Two-sided bounds on the ionization energies of HSiP

HSiP is linear, in the order H–Si–P along z. It has Si–H = 1.49 Å and Si–P = 1.96 Å. Ĥ is the Coulomb Hamiltonian of 10 electrons (20 more are frozen) in 9 orbitals: 7σ² 8σ² 9σ² 3π⁴ of Hartree–Fock (RHF) in cc-pVDZ, and the span of their 4 most occupied MP2 natural virtuals. Its rounded integrals define a finite-basis problem, not the continuum one. Energies are in eV, with totals counted from E(RHF) = −630.169 Eh. The Fock levels are 7σ −22.03 (58% on P), 8σ −17.38, 9σ −11.51 (65% on P), 3π −8.74 (59% on P), 4π 3.04 (55% on Si), 10σ 4.83 and 11σ 12.20. Percentages are uncertified weights of orbitals on atoms and, below, of vectors in excitations i → a of the RHF determinant (only the largest are listed).

ψ is the lowest of 1436 ¹A₁ states (in C₂v). Bound the vertical ionization energies I₁ ≤ I₂ ≤ …, counted within each symmetry, to ²B₂ and ²A₁ states of HSiP⁺ in the same orbitals, with trial spaces of up to n + 1 holes and n particles (1h, 2h1p, …) and sharp floors under higher levels. Bounds are rounded outwards. Widths are taken from the printed bounds; other table entries, intermediate steps and diagnostics use unrounded values.

As exceptions, the intervals for I + ε and comparisons between bounds come from the printed numbers. In the tables, the Ritz value θ₁ is an upper bound, and so is rounded up.

A converged Temple bound fixes ψ's energy at −2.6943. Counted from there, Ritz values θ_j are upper bounds on I_j. Let W be the Gram matrix of their residuals, with W₁₁ = σ₁². Let β_m be level m + 1, rounded down after an untimed diagonalization and proved by a Cholesky factorization, so that I_(m+1) ≥ β_m. If θ_m < β_m, the eigenvalues of the m×m matrix θ_j δ_jk − W_jk/√((β_m − θ_j)(β_m − θ_k)) are lower bounds on I₁ to I_m (Lehmann; Temple for m = 1).

²B₂ has 2200 states, beginning with 89% 3π hole, 89% 3π² → 4π, 92% 3π² → 4π and 88% 3π² → 4π, and β₁ = 12.95, β₂ = 13.94 and β₃ = 14.59. The bare 3π hole has θ = 8.743 + 2.694, and 16% of its variance is from 2h1p terms; its largest part is 18% 3π³ → 4π². At 4h3p, θ₁ = 9.023, θ₂ = 13.028, W₁₁ = 3.830, W₂₂ = 3.029 and |W₁₂| = 0.1802. Temple gives I₁ ≥ 9.023 − 3.830/(12.95 − 9.023) ≈ 8.04. For m = 2 the diagonal is 9.023 − 3.830/4.917 = 8.24 and 13.028 − 3.029/0.912 = 9.71, and the coupling 0.1802/√(4.917×0.912) = 0.0851, so I₁ ≥ 8.23 and I₂ ≥ 9.71.
space | size | ms | θ₁ | σ₁ | I₁ ≥ (m = 1) | I₁ ≥ (m = 2) | I₁ ≥ (m = 3) | I₂ without β₁
1h | 1 | 6 | 11.44 | 7.92 | −30.04 | – | – | –
2h1p | 26 | 18 | 10.88 | 7.05 | −13.11 | – | – | ≤ 14.73
3h2p | 200 | 21 | 9.16 | 2.95 | 6.85 | −737 | – | [7.34, 13.91]
4h3p | 725 | 71 | 9.03 | 1.96 | 8.04 | 8.23 | 8.33 | [10.14, 13.03]
5h4p | 1475 | 430 | 8.939 | 0.601 | 8.848 | 8.865 | 8.874 | [12.55, 12.97]
6h5p | 2000 | 1700 | 8.9319 | 0.201 | 8.9218 | 8.9238 | 8.9247 | [12.934, 12.951]
At 4h3p, m = 3 is 1.4 times as tight as Temple. At 3h2p, m = 2 is 320 times looser than Temple.

²A₁ has 2308 states, beginning with 82% 9σ hole, 65% 9σ 3π → 4π, 78% 3π² → 10σ and 56% 3π² → 10σ, and β₁ = 14.71, β₂ = 15.21 and β₃ = 15.42. The bare 9σ hole has θ = 11.514 + 2.694, and 35% of its variance is from 2h1p terms; its largest part is 29% 9σ 3π² → 4π². At 3h2p, Temple gives I₁ ≥ 11.284 − 3.866²/(14.71 − 11.284) ≈ 6.92.
space | size | ms | θ₁ | σ₁ | I₁ ≥ (m = 1) | I₁ ≥ (m = 2) | I₁ ≥ (m = 3)
1h | 3 | 16 | 14.21 | 8.94 | −146 | – | –
2h1p | 37 | 15 | 12.75 | 6.62 | −9.59 | – | –
3h2p | 229 | 19 | 11.29 | 3.87 | 6.92 | – | –
4h3p | 767 | 68 | 10.97 | 2.11 | 9.77 | −4.55 | −27.95
5h4p | 1541 | 540 | 10.88 | 1.01 | 10.61 | 10.61 | 10.64
6h5p | 2079 | 1600 | 10.857 | 0.343 | 10.825 | 10.829 | 10.830
At 4h3p, m = 3 is 32 times looser than Temple.

The best bounds, including those from β, compare with Koopmans' theorem (ε is the Fock level, as rounded) as follows, for the distinct tabulated levels enclosed to within 2 eV:
state | largest part | I | width/I | Koopmans' −ε | I + ε
1 ²B₂ | 89% 3π hole | [8.9247, 8.9319] | 0.081% | 8.74 | [0.1847, 0.1919]
1 ²A₁ | 82% 9σ hole | [10.830, 10.857] | 0.25% | 11.51 | [−0.680, −0.653]
2 ²B₂ | 89% 3π² → 4π | [12.95, 12.951] | 0.0077% | – | –